When does the well r²e^(−r) + 12e^(−2r) first bind in the s wave? Pointwise and averaged bounds

Take H = −∇² − g v(r) (ħ = 1, mass ½) in the continuum in three dimensions, with v(r) = r²e^(−r) + 12e^(−2r). Bound states with ℓ = 0 appear at g = g₁, g₂, …. Write the radial function at zero energy as f/r, and bound g₁ by iterating from f₀ = 1. Compare the start 1 − e^(−2r), and the case of v multiplied by e^(−r).

Bounds are rounded outwards (lower ones down, upper ones up), and Temple's parameter ρ is rounded down. Errors and gaps come from the printed numbers.

Let h = Gf be the bounded solution of −h″ = v f with h(0) = 0. G has a positive kernel and eigenvalues 1/gⱼ, so g₁ lies between the extremes of f/Gf for any positive f (Collatz–Wielandt). Put fₙ₊₁ = Gfₙ.

v f₀ = r²e^(−r) + 12e^(−2r)
f₁ = 9 − (6 + 4r + r²)e^(−r) − 3e^(−2r)
f₀/f₁ has its minimum 1/9 = 1/9 ≈ 0.11111 at r = ∞, and diverges at r = 0.
v f₁ = 9r²e^(−r) + (108 − 6r² − 4r³ − r⁴)e^(−2r) − (72 + 48r + 15r²)e^(−3r) − 36e^(−4r)
f₂ = 1415/24 − (54 + 36r + 9r²)e^(−r) − (159/8 − 21r/2 − 27r²/4 − 2r³ − r⁴/4)e^(−2r) + (38/3 + 68r/9 + 5r²/3)e^(−3r) + 9e^(−4r)/4
f₁/f₂ has its minimum 9/(1415/24) = 216/1415 ≈ 0.15265 at r = ∞, and has its maximum, from the slopes, 8/(1037/36) = 288/1037 ≈ 0.27772 at r = 0. Then f₃ and f₄ are found in the same way, but not written out.

G is symmetric, so aᵢ₊ⱼ = ∫₀^∞ v fᵢ fⱼ dr depends only on i + j, and each aₖ/aₖ₊₁ is a Rayleigh quotient above g₁.
a₀ = 2 + 6 = 8
a₁ = 18 + 54 − 3/2 − 3/2 − 3/4 − 24 − 16/3 − 10/9 − 9 = 1037/36 ≈ 28.80556, a₀/a₁ = 288/1037 ≈ 0.2777242
a₂ = 305614529/1944000 ≈ 157.2091, a₁/a₂ ≈ 0.1832308
a₃ ≈ 911.8760, a₂/a₃ ≈ 0.1724019
a₄ ≈ 5353.902, a₃/a₄ ≈ 0.1703199

Temple's inequality needs a number ρ ≤ g₂. Here Tr G = ∫ r v dr = 9, so g₁ ≤ a₁/a₂ ≤ 0.1833 gives g₂ ≥ 1/(9 − 1/0.1833) ≥ 0.282. With ρ = 0.282, g₁ ≥ (ρaₖ₊₁ − aₖ)/(ρaₖ₊₂ − aₖ₊₁) if the numerator is positive, and k = 0 gives about 0.123167/15.5274. The row for fₙ gives the extremes of fₙ₋₁/fₙ, and then Temple's lower and Rayleigh's upper bound from the unrounded moments up to a₂ₙ, each pair with its relative gap.

iterate | least ratio | greatest | gap/g₁ | Temple | Rayleigh | gap/g₁
f₁ | 0.111 | none | open | 0.007 | 0.184 | 104%
f₂ | 0.152 | 0.278 | 74% | 0.1671 | 0.17032 | 1.9%
f₃ | 0.1653 | 0.184 | 11% | 0.16962 | 0.169776 | 0.092%
f₄ | 0.1686 | 0.1725 | 2.3% | 0.1697410 | 0.1697487 | 0.0045%

A validated node count gives 0.16974717 < g₁ < 0.16974718, and g₂ ≈ 0.7515. Measured from the middle of that interval, the last step divided the least ratio's error by 3.9 and Rayleigh's by 19. Knowing g₂ ≥ 0.751 would raise Temple's bound at f₂ to 0.169709, and cut its error from 1.6% to 0.022%.

Starting instead from f₀ = 1 − e^(−2r):
v f₀ = r²e^(−r) + 12e^(−2r) − r²e^(−3r) − 12e^(−4r)
f₁ = 883/108 − (6 + 4r + r²)e^(−r) − 3e^(−2r) + (2/27 + 4r/27 + r²/9)e^(−3r) + 3e^(−4r)/4
f₀/f₁ has its minimum 1/(883/108) = 108/883 ≈ 0.12231 at r = ∞, and has its maximum, from the slopes, 2/(133/27) = 54/133 ≈ 0.40602 at r = 0.
v f₁ = 883r²e^(−r)/108 + (883/9 − 6r² − 4r³ − r⁴)e^(−2r) − (72 + 48r + 15r²)e^(−3r) − (36 − 2r²/27 − 4r³/27 − r⁴/9)e^(−4r) + (8/9 + 16r/9 + 25r²/12)e^(−5r) + 9e^(−6r)
f₂ = 9961753/192000 − (883/18 + 883r/27 + 883r²/108)e^(−r) − (1253/72 − 21r/2 − 27r²/4 − 2r³ − r⁴/4)e^(−2r) + (38/3 + 68r/9 + 5r²/3)e^(−3r) + (3443/1536 − 11r/432 − 59r²/1728 − 5r³/216 − r⁴/144)e^(−4r) − (21/250 + 31r/225 + r²/12)e^(−5r) − e^(−6r)/4
f₁/f₂ has its minimum (883/108)/(9961753/192000) = 14128000/89655777 ≈ 0.15758 at r = ∞, and has its maximum, from the slopes, (133/27)/(691303/28800) = 425600/2073909 ≈ 0.20522 at r = 0.
a₀ = 2 + 6 − 4/27 − 6 + 2/125 + 2 = 13054/3375 ≈ 3.867852
a₁ ≈ 20.432734, a₀/a₁ ≈ 0.1892968
a₂ ≈ 117.38663, a₁/a₂ ≈ 0.1740636
So a₁/a₂ gives g₁ ≤ 0.1741, an error of 2.6% instead of 8.4%, and f₁/f₂ lies between 0.157 and 0.206, a gap of 29% instead of 74%.

For v multiplied by e^(−r), from f₀ = 1:
v f₀ = r²e^(−2r) + 12e^(−3r)
f₁ = 41/24 − (3/8 + r/2 + r²/4)e^(−2r) − 4e^(−3r)/3
f₀/f₁ has its minimum 1/(41/24) = 24/41 ≈ 0.58537 at r = ∞, and diverges at r = 0.
v f₁ = 41r²e^(−2r)/24 + 41e^(−3r)/2 − (3r²/8 + r³/2 + r⁴/4)e^(−4r) − (9/2 + 6r + 13r²/3)e^(−5r) − 16e^(−6r)
f₂ = 8173541/3840000 − (41/64 + 41r/48 + 41r²/96)e^(−2r) − 41e^(−3r)/18 + (57/2048 + 21r/256 + 27r²/256 + r³/16 + r⁴/64)e^(−4r) + (397/1250 + 142r/375 + 13r²/75)e^(−5r) + 4e^(−6r)/9
f₁/f₂ has its minimum (41/24)/(8173541/3840000) = 6560000/8173541 ≈ 0.80259 at r = ∞, and has its maximum, from the slopes, (17/4)/(644183/192000) = 816000/644183 ≈ 1.2667 at r = 0.
a₀ = 1/4 + 4 = 17/4 = 4.25
a₁ = 41/96 + 41/6 − 3/256 − 3/256 − 3/512 − 9/10 − 6/25 − 26/375 − 8/3 = 644183/192000 ≈ 3.355120, a₀/a₁ = 816000/644183 ≈ 1.266721
a₂ ≈ 3.6060743, a₁/a₂ ≈ 0.9304078
a₃ ≈ 4.0203054, a₂/a₃ ≈ 0.8969653
a₄ ≈ 4.5117307, a₃/a₄ ≈ 0.8910783
Tr G = 41/24 ≈ 1.7083 and g₁ ≤ a₁/a₂ ≤ 0.9305 allow ρ = 1.57. Temple's quotient at f₂ is about 2.70581/3.06311, so the moments give 0.8833 ≤ g₁ ≤ 0.8911, while f₁/f₂ lies between 0.802 and 1.267. These gaps are 0.88% and 52% of the node count's g₁ ≈ 0.8896.